Interstitial ordering on the NbO net, with a hard core, V₃, V₄ and V₄′

The infinite NbO net consists of the integer points (x, y, z) with one or two odd coordinates, with metric R² = x² + y² + z². Each site has an occupation n = 0 or 1, and H = Σ V nᵢnⱼ, counting each pair once, with couplings labelled by symmetry class. No two particles may form a pair of class 1 or 2. The particles model guest atoms in the octahedral holes of a bcc metal, ignoring any lower symmetry of the host.

class | R² | example | pairs per site
1 | 1 | (1,0,0) to (1,1,0) | 2
2 | 2 | (1,0,0) to (0,1,0) | 4
3 | 3 | (1,1,0) to (0,0,1) | 4
4 | 4 | (0,1,0) to (2,1,0), a site at its midpoint | 2
4′ | 4 | (−1,0,0) to (1,0,0), no site at its midpoint | 1

Bound the least energy per site E₀ at each filling θ from 0 to close packing, for (V₃, V₄, V₄′) = (4, −3, −1), (−5, 4, 4), (3, −1, 1), (4, −1, 2), (10, 1, 3) and (20, 17, −18).

With spatial averages θ = ⟨n⟩ and P = ⟨nᵢnⱼ⟩, the energy per site is E = 4V₃P₃ + 2V₄P₄ + V₄′P₄′. An inequality that holds in every state of a small cluster can be averaged over all the cluster's symmetry images. That makes it a linear constraint on these moments in any configuration, periodic or not. Below, a, b, c, … are the values on a cluster's sites, in order, and brackets give the classes of their pairs. Coexisting domains of two structures attain the chord between their points (θ, E). Kanamori's method proves a chord to be E₀ by writing E minus the chord as a sum of nonnegative terms.

For (4, −3, −1), E = 16P₃ − 6P₄ − P₄′. A search of periodic cells suggests these structures, with moments (θ, P₃, P₄, P₄′):
I: the empty lattice; (0, 0, 0, 0); E = 0
II: particles only at (0,0,1), with periods (2,0,0), (0,2,0), (0,0,2) (6-site cell); (1/6, 0, 1/6, 1/6); E = −7/6
III: particles only where x + y ≡ 0 mod 2 (3-site cell); (1/3, 1/3, 1/3, 1/3); E = 3

On the pair a (0,1,0), b (2,1,0) [in class 4], L₁ = ⟨b(1−a)⟩ = θ − P₄ ≥ 0.
On (−1,0,0), (1,0,0) [in class 4′], L₂ = ⟨b(1−a)⟩ = θ − P₄′ ≥ 0.
Chord I–II is exact, as E + 7θ = 6L₁ + L₂ + 16P₃ ≥ 0.
On the octahedron a (1,0,0), b (0,1,0), c (1,1,0), d (0,0,1), e (1,0,1), f (0,1,1) [ab, ac, ad, ae, bc, bd, bf, ce, cf, de, df, ef excluded; af, be, cd in class 3], the integer N = a+b+c+d+e+f has ⟨N⟩ = 6θ and ⟨N²⟩ = 6θ + 6P₃, so (N−1)(N−2) ≥ 0 gives L₃ = 1 − 6θ + 3P₃ ≥ 0.
Chord II–III is exact, as E − (25θ − 16/3) = 6L₁ + L₂ + (16/3)L₃ ≥ 0.
On (1,1,0), (0,0,1) [in class 3], L₄ = ⟨b(1−a)⟩ = θ − P₃ ≥ 0.
Also 1/3 − θ = (1/3)L₃ + L₄, so III is close-packed.

So at chemical potential μ the ground state has θ = 1/6 for −7 < μ < 25. A linear program at fixed θ also bounds E₀, starting from the range that the one-site moment leaves each term alone (Fréchet's inequalities). The table gives its bound at the θ of II and III as larger clusters are admitted, and the worst gap there, relative to |E| = 3 of III.

θ | 1/6 | 1/3 | gap
each term alone (Fréchet) | −7/6 | −7/3 | 178%
plus L on ≤ 6 sites | −7/6 | 3 | 0

For (−5, 4, 4), E = −20P₃ + 8P₄ + 4P₄′. The candidates are:
I: θ = 0, E = 0
IV: particles only at (1,0,0), (0,1,1), with periods (2,2,0), (2,0,2), (0,2,2) (12-site cell); (1/6, 1/12, 0, 0); E = −5/3
III: θ = 1/3, E = −8/3

On (−1,0,0), (1,0,0), (0,1,1) [ac, bc in 3; ab in 4′], (a+b−c)(a+b−c−1) ≥ 0 gives L₅ = θ − 2P₃ + P₄′ ≥ 0.
On (0,1,0), (2,1,0), (1,0,1) [ac, bc in 3; ab in 4], (a+b−c)(a+b−c−1) ≥ 0 gives L₆ = θ − 2P₃ + P₄ ≥ 0.
Chord I–IV is exact, as E + 10θ = 4L₅ + 6L₆ + 2P₄ ≥ 0.
On the regular octahedron a (0,0,−1), b (0,−1,0), c (−1,0,0), d (1,0,0), e (0,1,0), f (0,0,1) [ab, ac, ad, ae, bc, bd, bf, ce, cf, de, df, ef excluded; af, be, cd in 4′], N = a+b+c+d+e+f has ⟨N⟩ = 6θ and ⟨N²⟩ = 6θ + 6P₄′, so (N−1)(N−2) ≥ 0 gives L₇ = 1 − 6θ + 3P₄′ ≥ 0.
Chord IV–III is exact, as E − (−6θ − 2/3) = 2L₅ + 8L₆ + (2/3)L₇ ≥ 0.
So θ = 1/6 for −10 < μ < −6. At θ = 1/3 the linear program's bound, with Fréchet's inequalities always kept, drops from −8/3 to −16/3 without L₆. No other single L matters there.

For (3, −1, 1), E = 12P₃ − 2P₄ + P₄′. The candidates are:
I: θ = 0, E = 0
V: particles only where 3x + 3y + 2z ≡ 0 mod 6 (9-site cell); (1/9, 0, 1/9, 0); E = −2/9
II: θ = 1/6, E = −1/6
VI: particles only where 3x + 3y + 2z ≡ 0, 2 mod 6 (9-site cell); (2/9, 1/9, 2/9, 1/9); E = 1
III: θ = 1/3, E = 11/3

Chord I–V is exact, as E + 2θ = 2L₁ + 12P₃ + P₄′ ≥ 0.
On a (0,0,−1), b (0,−1,0), c (−1,0,0), d (1,0,0), e (−1,1,0), f (0,1,0), g (1,1,0), k (−1,0,1), l (0,0,1), m (1,0,1), o (0,1,1), add these lines, whose means follow the arrows:
  2(e + g + k + m) − 2(a + b + c + d + f + l + o) → −6θ
  2(co + do) + ae + ag + bk + bm + el + fk + fm + gl → 12P₃
  −6(eg + km) → −12P₄
  2(al + bf + cd) → 6P₄′
  2(ao + bo) + ak + am + be + bg − 2(cg + cm + de + dk) → 0, in a further class 5, with R² = 5
Over 56 allowed states the least sum is −2, so L₈ = 1 − 3θ + 6P₃ − 6P₄ + 3P₄′ ≥ 0.
Chord V–II is exact, as E − (θ − 1/3) = (1/3)L₈ + 10P₃ ≥ 0.
Chord II–VI is exact, as E − (21θ − 11/3) = (10/3)L₃ + (1/3)L₈ ≥ 0.
Chord VI–III is exact, as E − (24θ − 13/3) = 2L₁ + 4L₃ + (1/3)L₇ ≥ 0.
So θ = 1/9 for −2 < μ < 1, θ = 1/6 for 1 < μ < 21 and θ = 2/9 for 21 < μ < 24. At θ = 1/3 the linear program's bound drops from 11/3 to 0 without L₃. No other single L matters there.

For (4, −1, 2), E = 16P₃ − 2P₄ + 2P₄′. The candidates are:
I: θ = 0, E = 0
V: θ = 1/9, E = −2/9
VII: particles only at (0,0,1), (0,1,3), with periods (0,2,0), (2,0,2), (2,0,−2) (12-site cell); (1/6, 0, 1/12, 0); E = −1/6
VI: θ = 2/9, E = 14/9
III: θ = 1/3, E = 16/3

Chord I–V is exact, as E + 2θ = 2L₁ + 16P₃ + 2P₄′ ≥ 0.
Chord V–VII is exact, as E − (θ − 1/3) = (1/3)L₈ + 14P₃ + P₄′ ≥ 0.
Chord VII–VI is exact, as E − (31θ − 16/3) = (14/3)L₃ + (1/3)L₇ + (1/3)L₈ ≥ 0.
Chord VI–III is exact, as E − (34θ − 6) = 2L₁ + (16/3)L₃ + (2/3)L₇ ≥ 0.
So θ = 1/9 for −2 < μ < 1, θ = 1/6 for 1 < μ < 31 and θ = 2/9 for 31 < μ < 34. At θ = 1/3 the linear program's bound drops from 16/3 to 1/3 without L₃. No other single L matters there.

For (10, 1, 3), E = 40P₃ + 2P₄ + 3P₄′. The candidates are:
I: θ = 0, E = 0
VIII: particles only at (0,0,1), (0,1,3), with periods (2,0,−2), (0,2,−2), (2,2,2) (18-site cell); (1/9, 0, 0, 0); E = 0
VII: θ = 1/6, E = 1/6
IX: particles only where x + 3y + 2z ≡ 1 mod 6 (9-site cell); (2/9, 1/9, 1/18, 1/9); E = 44/9
III: θ = 1/3, E = 15

Chord I–VIII is exact, as E = 40P₃ + 2P₄ + 3P₄′ ≥ 0.
On a (0,0,−1), b (1,0,−1), c (0,−1,0), d (1,−1,0), e (−1,0,0), f (1,0,0), g (0,1,0), k (1,1,0), l (0,0,1), m (1,0,1), add:
  e − (a + b + c + d + f + g + k + l + m) → −8θ
  ad + ak + bc + bg + cm + dl + gm + kl → 8P₃
  2(bm + dk) → 4P₄
  al + cg − ef → P₄′
  am + bl + ck + dg − (be + de + ek + em) → 0, in class 5
Over 44 allowed states the least sum is −1, so L₉ = 1 − 8θ + 8P₃ + 4P₄ + P₄′ ≥ 0.
Chord VIII–VII is not proved: E − (3θ − 3/8) = (3/8)L₉ + 37P₃ + (1/2)P₄ + (21/8)P₄′ ≥ 0 falls 1/24 short, at moments (1/8, 0, 0, 0) for which no structure was found.
On a (1,0,0), b (0,1,0), c (1,1,0), d (2,1,0), e (1,2,0), f (0,0,1), g (1,0,1), k (2,0,1), l (0,1,1), m (2,1,1), o (0,2,1), p (1,2,1), r (1,0,2), s (0,1,2), t (1,1,2), add:
  −2(a + b + f + m + p + t) − 3(d + e + k + o + r + s) − 5(c + g + l) → −45θ
  2(am + bp + ck + co + dg + el + ft + gs + lr) + dp + em + kt + mr + ot + ps → 24P₃
  ae + ar + bd + bs + fk + fo → 6P₄
  cr + cs + dl + eg + go + kl − (dt + et + kp + mo + ms + pr) → 0, in class 5
  do + dr + ek + es + ks + or − (ao + as + bk + br + df + ef) → 0, in a further class 6, with R² = 6
Over 168 allowed states the least sum is −7, so L₁₀ = 7 − 45θ + 24P₃ + 6P₄ ≥ 0.
Chord VII–IX is exact, as E − (85θ − 14) = (32/3)L₃ + L₇ + (1/3)L₁₀ ≥ 0.
On the centred square a (1,0,0), b (0,1,0), c (1,1,0), d (2,1,0), e (1,2,0) [ab, ac, ad, bc, be, cd, ce, de excluded; ae, bd in 4], N = a+b+c+d+e has ⟨N⟩ = 5θ and ⟨N²⟩ = 5θ + 4P₄, so (N−1)(N−2) ≥ 0 gives L₁₁ = 1 − 5θ + 2P₄ ≥ 0.
Chord IX–III is exact, as E − (91θ − 46/3) = (40/3)L₃ + L₇ + L₁₁ ≥ 0.
So θ = 2/9 for 85 < μ < 91. This leaves out the structures next to an unproved chord. At θ = 1/3 the linear program's bound drops from 15 to 35/3 without L₃. No other single L matters there.

For (20, 17, −18), E = 80P₃ + 34P₄ − 18P₄′. The candidates are:
I: θ = 0, E = 0
X: particles only at (2,1,0), (2,3,0), (0,0,1), (1,2,2), (3,2,2), (0,0,3), with periods (4,0,0), (0,4,0), (0,0,4) (48-site cell); (1/8, 0, 0, 1/8); E = −9/4
XI: particles only at (0,1,0), (1,0,2), with periods (2,0,0), (0,2,0), (0,0,4) (12-site cell); (1/6, 0, 1/12, 1/6); E = −1/6
XII: particles only at (1,0,−1), (0,1,0), (1,0,2), (0,1,3), with periods (2,0,0), (0,2,0), (0,0,6) (18-site cell); (2/9, 1/9, 1/9, 2/9); E = 26/3
III: θ = 1/3, E = 32

Chord I–X is exact, as E + 18θ = 18L₂ + 80P₃ + 34P₄ ≥ 0.
On a (1,0,−1), b (0,−1,0), c (1,−1,0), d (2,−1,0), e (1,0,0), f (0,1,0), g (1,1,0), k (2,1,0), l (0,−1,1), m (2,−1,1), o (0,0,1), p (1,0,1), r (2,0,1), s (0,1,1), t (2,1,1), u (1,0,2), add:
  −4(a + u) − 16(c + e + g + o + p + r) → −104θ
  16(co + cr + go + gr) + 5(ab + ad + af + ak + lu + mu + su + tu) + 3(bp + dp + el + em + es + et + fp + kp) → 128P₃
  16(cg + or) + 6(bd + fk + ls + mt) + 4(ap + eu) → 64P₄
  −6(bf + dk + lm + st) → −24P₄′
  6(ao + ar + cu + gu) + bg + cf + ck + dg + lr + mo + ot + rs − 4(bm + bs + dl + dt + fl + ft + km + ks) → 0, in class 5
  3(br + cs + ct + do + fr + gl + gm + ko) − 3(al + am + as + at + bu + du + fu + ku) → 0, in class 6
Over 481 allowed states the least sum is −16, so L₁₂ = 2 − 13θ + 16P₃ + 8P₄ − 3P₄′ ≥ 0.
Chord X–XI is exact, as E − (50θ − 17/2) = (21/4)L₂ + (17/4)L₁₂ + 12P₃ ≥ 0.
On a (−1,0,0), b (1,0,0), c (−1,1,0), d (0,1,0), e (1,1,0), f (2,1,0), g (1,2,0), k (−1,0,1), l (0,0,1), m (1,0,1), o (2,0,1), p (0,1,1), r (2,1,1), s (0,2,1), t (1,2,1), u (2,2,1), v (1,0,2), w (0,1,2), β (1,1,2), γ (2,1,2), ζ (1,2,2), add:
  2ζ − 3b − 4(e + m + s + w) − 6(a + c + d + k + l) − 7p → −54θ
  6ap + 3(cl + cs + dk + dm + el + kw) + 2br + bp + es + mw − 2rζ → 27P₃
  3(ce + dw + km + ls) → 12P₄
  −2(eβ + mt + pr) → −6P₄′
  3(ae + am + cg + cw + ks + kv) + ew + ms − 2(ev + eγ + eζ + fp + gm + mu + mζ + op + rs + rw) → 0, in class 5
  3(as + aw + cm + ek) + bs + bw − 2(fs + fζ + ow + oζ) − 3(dv + gl) → 0, in class 6
Over 1,084 allowed states the least sum is −9, so L₁₃ = 3 − 18θ + 9P₃ + 4P₄ − 2P₄′ ≥ 0.
Chord XI–XII is exact, as E − (159θ − 80/3) = L₂ + (7/6)L₃ + (17/2)L₁₃ ≥ 0.
On a (0,0,−1), b (1,0,−1), c (0,1,−1), d (0,−1,0), e (1,−1,0), f (−1,0,0), g (1,0,0), k (−1,1,0), l (0,1,0), m (1,1,0), o (2,1,0), p (1,2,0), r (0,−1,1), s (−1,0,1), t (0,0,1), u (1,0,1), v (2,0,1), w (0,1,1), β (0,2,1), γ (1,0,2), ζ (0,1,2), add:
  −(g + l + t) − 2(b + c + e + k + m + r + s + u + w) → −21θ
  am + bl + cg + du + et + fw + gr + kt + ls − (gw + lu + mt) → 6P₃
  bu + cw + em + km + rw + su → 6P₄
  −(at + dl + fg) → −3P₄′
  bv + cβ + eo + kp + rζ + sγ − (ar + as + bf + cd + dk + ef) → 0, in class 5
  bk + br + ce + cs + es + kr − (gβ + gζ + lv + lγ + ot + pt) → 0, in class 6
Over 1,668 allowed states the least sum is −4, so L₁₄ = 4 − 21θ + 6P₃ + 6P₄ − 3P₄′ ≥ 0.
Chord XII–III is exact, as E − (210θ − 38) = L₂ + (46/3)L₃ + (17/3)L₁₄ ≥ 0.
So θ = 1/8 for −18 < μ < 50, θ = 1/6 for 50 < μ < 159 and θ = 2/9 for 159 < μ < 210.

The searches whose results were kept took 0.9 s, with candidate clusters and inequalities already listed.